A one-dimensional cluster A₂B₂ with contact forces

The real line holds two bosons A of mass 3 and two bosons B of mass 4. H = Σpᵢ²/2mᵢ + Σgᵢⱼδ(xᵢ − xⱼ) over six pairs (ħ = 1), where g(AA) = 0, g(AB) = −2 and g(BB) = −3. Is A₂B₂ stable, and where is the bottom E of its spectrum?

Decimal bounds, including those on the margin of stability, are rounded outwards (lower ones down, upper ones up). Percentages come from the printed bounds.

A pair of reduced mass μ has the cusp exp(−κ|x|), with κ = −μg: κ(AA) = 0 × 3/2 = 0, κ(AB) = 2 × 12/7 = 24/7 and κ(BB) = 3 × 2 = 6. So AB is bound at −½ × 24/7 × 2 = −24/7 and B₂ is bound at −½ × 6 × 3 = −9.

Hall–Post: the internal kinetic energy is the sum of the pairs' relative ones with weights (mᵢ + mⱼ)/14, and each weight divides that pair's energy. That gives E ≥ −4 × (24/7)/(1/2) − 9/(4/7) = −1209/28 ≥ −43.1786.

Barta: E is at least the least Hψ/ψ of any positive ψ. The product ψ of the six cusps cancels every δ, and decays in each gap at the rate a = Σκ of the pairs spanning it. With vᵢ = −∂ᵢ ln ψ/mᵢ, the four orderings up to reflection have
ordering | a | v | Hψ/ψ = −Σ½mv² | probability
AABB | 48/7, 96/7, 90/7 | −16/7, −16/7, 3/14, 45/14 | −384/49 − 384/49 − 9/98 − 2025/98 = −255/7 | 225/754
ABAB | 48/7, 90/7, 90/7 | −16/7, −3/2, 0, 45/14 | −384/49 − 9/2 − 2025/98 = −33 | 120/377
ABBA | 48/7, 90/7, 48/7 | −16/7, −3/2, 3/2, 16/7 | −384/49 − 9/2 − 9/2 − 384/49 = −1209/49 | 225/754
BAAB | 90/7, 90/7, 90/7 | −45/14, 0, 0, 45/14 | −2025/98 − 2025/98 = −2025/49 | 32/377
The least value, in BAAB, proves E ≥ −2025/49 ≥ −41.3266. The probabilities go as 1/Πa, halved for ABBA and BAAB with no separate mirror image, and averaging gives E ≤ −85095/2639 ≤ −32.2451.

The v need not be a gradient. Squaring ∂ᵢ + mᵢvᵢ proves E ≥ −max Σ½mv² whenever the separation speeds of two neighbours, before and after their exchange, add up to at least −2g: 0 for AA, 4 for AB and 6 for BB. The optimum rounds to this, with v reversed and negated in mirror images.
ordering | v | Σ½mv²
AABB | −2.13, −2.13, 0.09, 3.09 | 32.7231
ABAB | −2.55, −1.41, 0.37, 3.06 | 32.6625
ABBA | −2.81, −1.5, 1.5, 2.81 | 32.6883
BAAB | −2.86, 0, 0, 2.86 | 32.7184
In AABB, for instance, AA has 2 × 0 = 0, AB has 2.22 + 1.78 = 4 with ABAB and BB has 2 × 3 = 6. Hence E ≥ −32.7231.

For an upper bound, let the rate in a gap depend freely on the two groups that it separates: a = 7.5 for A–AB₂, 12.4 for B–A₂B, 13.4 for A₂–B₂ and 13.2 for AB–AB.
ordering | probability | v | Σ½mv² | contacts Σga
AABB | 0.3163 | −2.5, −59/30, 0.25, 3.1 | 34.52 | −26.8 − 37.2 = −64
ABAB | 0.3211 | −2.5, −1.425, 4/15, 3.1 | 32.76 | −15 − 26.4 − 24.8 = −66.2
ABBA | 0.2655 | −2.5, −1.425, 1.425, 2.5 | 26.87 | −15 − 39.6 − 15 = −69.6
BAAB | 0.0971 | −3.1, −4/15, 4/15, 3.1 | 38.65 | −24.8 − 24.8 = −49.6
The unrounded entries give E ≤ −32.4669, and sums of 3, 8 and 24 such functions, with identical particles told apart and then symmetrized, give −32.5188, −32.5444 and −32.5554 (0.78 s).

Against E ≤ −32.5554, relative gaps are 33% for Hall–Post, 27% for Barta and 0.43% for the unrounded v, whose bound is −32.6949 (7 ms). Uncertified, the optimum's multipliers (and the trial state) give probability 0.337 (0.325) to AABB, 0.322 (0.324) to ABAB and 0.233 (0.252) to ABBA, the trial state's three likeliest orderings, while ⟨δ⟩ is 3.38 (3.55) for AA, 5.35 (5.33) for AB and 7.53 (7.49) for BB.

The same bound on the fragments gives thresholds of at least −20.4459 for A + AB₂, −9 for A₂ + B₂, at least −7.2048 for B + A₂B and −48/7 for AB + AB. So A₂B₂ is stable, by at least 12.1095, or about 37% of |E|.